Weighted clusters for a compass–Heisenberg-type model on the checkerboard lattice, K = (1, 1), J = 0.1

Spins 1/2 with Pauli matrices σ = (X, Y, Z) sit on the infinite checkerboard lattice (a square lattice with both diagonals in every other square). Its 2D cell has two sites (A1, A2), and A2(−1,0) is A2 shifted by (−1,0) cells. Each cell's six bonds form two symmetry classes:
class 1, K₁ = 1: x-bonds A1–A2, A1–A2(−1,0), A1–A2(0,−1), A1–A2(−1,−1) (making a connected net)
class 2, K₂ = 1: y-bond A1–A1(0,1); z-bond A2–A2(1,0) (making chains)
H = Σ K σᵞᵢσᵞⱼ + J Σ σᵢ·σⱼ counts each bond once, with J = 0.1. Here γ is the bond's own axis. Bound the ground-state energy per site, e.

Bounds are rounded outwards (lower ones down, upper ones up). Gaps and percentages come from the printed numbers.

Let k₁, k₂ be the means of ⟨σᵞσᵞ⟩ over each class and c₁, c₂ those of ⟨σ·σ⟩ over each class. Then e = 2k₁ + k₂ + 0.2 c₁ + 0.1 c₂. A symmetry that permutes the bonds' axes permutes X, Y and Z with them, by a rotation that includes time reversal if the permutation is odd. One bond is diagonal in Bell states, with levels −1.3, −0.9, 1.1, 1.1. Term by term, e ≥ −3 × 1.3 = −3.9000.

Any state bounds e from above. These repeat a unit along the given cell vectors, perhaps with commuting or disjoint gates on top, so that interval arithmetic can evaluate them on the infinite lattice.
optimized unit | repeated by | e ≤
two unentangled spins | (1,0) (0,1) | −2.1 + 10⁻⁶
two spins with 6 commuting gates exp(−iθSᶻSᶻ), one a bond, in local axes | (1,0) (0,1) | −2.1629
one 16-site cluster | (2,2) (2,−2) | −2.1407
one 16-site cluster joined by three 4-site gates | (2,2) (2,−2) | −2.1636

For Anderson's cluster bound, spread one cell's total couplings, 4 for k₁, 2 for k₂, 0.4 for c₁ and 0.2 for c₂, over the matching terms in a cluster, to make an operator W. Averaged over its symmetry copies, ⟨W⟩ = 2e in the ground state, so e ≥ λ/2 for its lowest eigenvalue λ. The weights can be tuned, and other terms added with weights that cancel over equivalent places, since neither changes that average. These are six of 50 clusters tried with tuned weights, each the best trade-off of bound and simplicity in its size range, except IV, picked as a weaker contrast:
I, a tetrahedron with one of its twelve neighbours: A1, A2, A1(0,1), A2(−1,0), A2(−2,0)
II, A1 with its six neighbours: A1, A1(0,1), A1(0,−1), A2, A2(−1,0), A2(0,−1), A2(−1,−1)
III, a tetrahedron with four of its twelve neighbours: A1, A2, A1(0,1), A2(−1,0), A1(0,−1), A2(1,0), A1(0,2), A2(−2,0)
IV, a class-1 bond with six of its eight neighbours: A1, A2, A1(1,0), A2(0,−1), A1(1,1), A2(−1,−1), A1(0,−1), A2(1,0)
V, a class-2 bond with four of its eight neighbours and four further sites: A1, A1(0,1), A2, A2(−1,0), A1(0,−1), A1(0,2), A2(1,0), A2(−2,0), A1(0,−2), A1(0,3)
VI, a class-1 square with its eight neighbours and two further sites: A1, A2, A1(1,0), A2(0,−1), A1(0,−1), A1(1,−1), A2(1,−1), A2(−1,−1), A1(0,1), A1(1,1), A2(1,0), A2(−1,0), A1(−1,0), A1(2,0)

The table has certified lower bounds on e, with the number of free weights in brackets. The gap is from a row's best bound to the best trial state's energy, relative to that energy's magnitude, 2.1636.
cluster | sites | bonds by class | equal weights | tuned weights | added pair terms | added four-site terms | gap | seconds
I | 5 | 4+3 | −2.3229 | −2.1923 (6) | −2.1849 (13) | −2.1825 (20) | 0.87% | <0.1
II | 7 | 8+4 | −2.2088 | −2.1782 (4) | −2.1760 (9) | −2.1745 (16) | 0.50% | 0.3
III | 8 | 4+6 | −2.3435 | −2.1779 (2) | −2.1771 (4) | none free | 0.62% | 0.6
IV | 8 | 10+4 | −2.2347 | −2.2284 (6) | −2.2284 (10) | −2.2282 (17) | 3.0% | 0.5
V | 10 | 4+8 | −2.5914 | −2.1760 (8) | −2.1723 (33) | not run | 0.40% | 4
VI | 14 | 20+8 | −2.2011 | −2.1737 (10) | −2.1731 (58) | not run | 0.44% | 30
On V, tuned weights close 97% of the gap from −2.5914 and added pair terms 0.86%. The 7 sites of II beat the 8 of IV by 0.0537.

Number the sites of II from 1 to 7. Each row's terms share its weight evenly.
for | terms | equal weight | mean in a ground state of that W | tuned weight
k₁ | 1–4, 1–5, 1–6, 1–7 | 2 | −0.940 | 4.6
k₁ | 2–4, 2–5, 3–6, 3–7 | 2 | −0.955 | −0.6
k₂ | 1–2, 1–3 | 1 | −0.173 | 1.4
k₂ | 4–5, 6–7 | 1 | −0.237 | 0.6
c₁ | 1–4, 1–5, 1–6, 1–7 | 0.2 | −0.997 | 0.3
c₁ | 2–4, 2–5, 3–6, 3–7 | 0.2 | −1.075 | 0.1
c₂ | 1–2, 1–3 | 0.1 | 0.967 | −0.6
c₂ | 4–5, 6–7 | 0.1 | 1.000 | 0.8
Equal weights let k₂ be −0.237 on 4–5 but −0.173 on the equivalent 1–2. Tuning gives these two terms the weights 0.30 and 0.70, and both means become −0.155 in a mixture of the tuned W's lowest states. With these rounded weights, interval Cholesky factorization proves W ≥ −4.3571, so e ≥ −2.1786. The table's −2.1782 comes from a separate certificate, with the weights tuned to seven decimals.

That optimum still tells apart operators that the lattice makes equivalent. Added terms equalize the set below, the best of up to four tried, using one of the five further free weights.
added terms | mean beforehand | weight
X₁X₂, X₁X₃ | 0.972 | −1.983
X₄X₅, X₆X₇ | 0.980 | 1.983
The eight earlier weights are now 4.731, −0.731, 1.391, 0.609, 0.288, 0.112, 0.353, −0.153. With this rounding, W ≥ −4.3526, so e ≥ −2.1763, a gain of 0.0023. The table's −2.1760 comes from a separate certificate, with all nine free weights tuned to seven decimals.

The best lower bound is the table's entry for V with added pair terms, whose certificate isn't printed. So −2.1723 ≤ e ≤ −2.1636, which is 0.0636 to 0.0723 below the unentangled state's −2.1. Diagonalizing 16 sites with periods (2,2) (2,−2) gives an uncertified −2.1661.
uncertified mean | optimum of cluster V | best trial state | difference × coefficient in e
k₁ | −0.9628 | −0.9706 | −0.0156
k₂ | −0.1302 | −0.1162 | 0.0140
c₁ | −1.0645 | −1.0233 | 0.0082
c₂ | 0.9657 | 0.9836 | 0.0018
The last column adds up to 0.0084, which differs from cluster V's gap of 0.0087 owing to rounding.

Retuning cluster V, without added terms, at other values of J gives these bounds, beside its uncertified means:
J | e ≥ | k₁ | k₂ | c₁ | c₂
−0.5 | −2.0058 | −0.77 | −0.02 | 0.01 | 0.86
−0.3 | −1.9167 | −0.89 | −0.13 | −0.46 | 0.93
−0.1 | −1.9865 | −0.95 | −0.15 | −0.82 | 0.96
0.3 | −2.4599 | −0.94 | −0.09 | −1.30 | 0.93
0.5 | −2.8612 | −0.82 | −0.06 | −1.46 | 0.59
0.9 | −3.9128 | −0.67 | −0.07 | −1.50 | 0.21
Used as a trial state at another J, the original ground state has energy e + (2c₁ + c₂)(J − 0.1), which can't be below that row's bound. Since e ≤ −2.1636, J = 0.3 gives 2c₁ + c₂ ≥ (−2.4599 + 2.1636)/0.2 ≥ −1.482 and J = −0.1 gives 2c₁ + c₂ ≤ (−1.9865 + 2.1636)/(−0.2) ≤ −0.885.